Cutting 1,3,5-triphenylbenzene into fragments: lower bounds in the Hubbard model

The molecule is C₂₄H₁₈, with the SMILES c1ccc(-c2cc(-c3ccccc3)cc(-c3ccccc3)c2)cc1. Its 24 carbons, numbered in that order, have one π orbital each, and the 27 bonds are 1–2–…–13, 14–15–…–21, 23–24, 1–24, 4–23, 5–22, 7–14, 8–13, 15–22 and 16–21. The Hamiltonian is H = −t Σ hᵢⱼ + U Σ nᵢ↑nᵢ↓, where hᵢⱼ = Σσ (c†ᵢσ cⱼσ + h.c.) hops along a bond. Here t = 1 and U = 4, so energies are in units of t.

We bound E₀, the lowest energy of this finite lattice model with 24 π electrons, using interacting pieces of at most six atoms.

Bounds are rounded outwards (lower ones down, upper ones up), unless marked “about”. Gaps and percentages come from the printed numbers.

From above, the best determinant found, which breaks spin symmetry with |n↑ − n↓| up to 0.77, gives −12.509 and a matrix-product state of bond dimension 300 gives E₀ ≤ −15.521, with a hopping energy of −26.7. For a lower bound, put xᵢ = nᵢ − 1 and qᵢ = xᵢ²/2. Since Σxᵢ = 0, the on-site terms equal 4Σqᵢ. If H is cut into pieces, E₀ is at least the sum of their lowest eigenvalues, each taken over all electron numbers N and spins S (Anderson's bound).

Start with the connected triples. Each term is shared equally among those of the 36 pieces that contain it. Like pieces share a row.

piece | how many | N, S | energy ≥
−(1/2)(h₁₂ + h₂₃) + (4/3)(q₁ + q₂) + q₃ | 6 | 3, 1/2 | −0.824687
−(1/2)(h₁₂ + h₁,₂₄) + (4/3)(q₁ + q₂ + q₂₄) | 3 | 3, 1/2 | −0.793105
−(1/2)h₂₃ − (1/3)h₃₄ + (4/3)q₂ + q₃ + (4/7)q₄ | 6 | 3, 1/2 | −0.719427
−(1/3)h₃₄ − (1/4)h₄₅ + q₃ + (4/7)(q₄ + q₅) | 6 | 3, 1/2 | −0.496088
−(1/3)(h₃₄ + h₄,₂₃) + q₃ + q₂₃ + (4/7)q₄ | 3 | 3, 1/2 | −0.556044
−0.25h₄₅ − (1/3)h₅₆ + (4/7)(q₄ + q₅) + 0.8q₆ | 6 | 3, 1/2 | −0.518682
−(1/3)(h₅₆ + h₆₇) + (4/7)(q₅ + q₇) + 0.8q₆ | 3 | 3, 1/2 | −0.605037
−(1/3)(h₅₆ + h₅,₂₂) + (4/7)q₅ + 0.8(q₆ + q₂₂) | 3 | 3, 1/2 | −0.594678

So E₀ ≥ −6×0.824687 − 3×0.793105 − 6×0.719427 − 6×0.496088 − 3×0.556044 − 6×0.518682 − 3×0.605037 − 3×0.594678 = −22.999896. The pieces' ground states disagree: ⟨h₃₄⟩ is 0.99 in {2, 3, 4} but 1.40 in {3, 4, 5} (the symmetry-averaged trial state has 1.01), and ⟨q₅⟩ is 0.079 in {3, 4, 5} but 0.167 in {5, 6, 22} (the trial state has 0.130). Moving a little of a term to the piece where it contributes the higher energy raises the sum.

The next table tunes the shares, then adds a free-electron piece that spans the whole graph (its minimum is −Σ|one-electron levels|), and then lets overlapping pieces trade terms Sᵢ·Sⱼ, xᵢxⱼ and longer hops that cancel in the sum. A linking piece is a bond that those rings miss, with its neighbours if that makes at most six.

pieces | how many | atoms in each | equal | tuned | free piece | trades | gap/hopping energy | seconds
bonds | 27 | 2 | −35.16 | −35.10 | −27.47 | −27.47 | 45% | 1
stars (an atom and its neighbours) | 24 | 3–4 | −21.35 | −18.71 | −18.71 | −18.49 | 11% | 2.5
connected triples | 36 | 3 | −23.00 | −20.93 | −20.64 | −20.63 | 19% | 3.5
hexagons with linking pieces | 7 | 6 | −17.96 | −16.93 | −16.93 | −16.60 | 4.0% | 9.5
connected sets of four | 54 | 4 | −22.72 | −18.09 | −18.09 | −17.46 | 7.3% | 4.8
bonds with all their neighbours | 27 | 4–6 | −20.84 | −17.64 | −17.64 | −17.08 | 5.8% | 13

For the hexagons with linking pieces, the three steps remove 42%, 0% and 14% of the equal shares' gap. Without the free piece, the tuned bonds do worse than simply dropping U, which gives about −33.15.

Here is a whole certificate on the hexagons with linking pieces, with the shares from the column “tuned” rounded. Copies are images under the symmetries of H. A piece's slack is its mean in the symmetry-averaged trial state less its bound.

piece | copies | N, S | energy ≥ | slack
−(h₁₂ + h₁,₂₄ + h₂₃ + h₂₃,₂₄) − 0.5(h₃₄ + h₄,₂₃) + 4(q₁ + q₂ + q₂₄) + 3.8(q₃ + q₂₃) + 0.1q₄ | 3 | 6, 0 | −3.128 | 0.085
−0.5(h₃₄ + h₄,₂₃) − h₄₅ − 0.6(h₅₆ + h₅,₂₂) + 0.2(q₃ + q₂₃) + 3.9q₄ + 3.6q₅ + 0.7(q₆ + q₂₂) | 3 | 6, 0 | −1.983 | 0.320
−0.4(h₅₆ + h₅,₂₂ + h₆₇ + h₇,₁₄ + h₁₄,₁₅ + h₁₅,₂₂) + 0.4(q₅ + q₇ + q₁₅) + 2.6(q₆ + q₁₄ + q₂₂) | 1 | 6, 0 | −1.600 | 0.194

So E₀ ≥ −3×3.128 − 3×1.983 − 1.600 = −16.933. The slacks of all copies add up to 1.409, which is this certificate's gap up to rounding, and 68% of that lies in the piece on {3, 4, 5, 6, 22, 23} and its images. The best entry in the table of all the cuts gives −16.60 ≤ E₀ ≤ −15.521.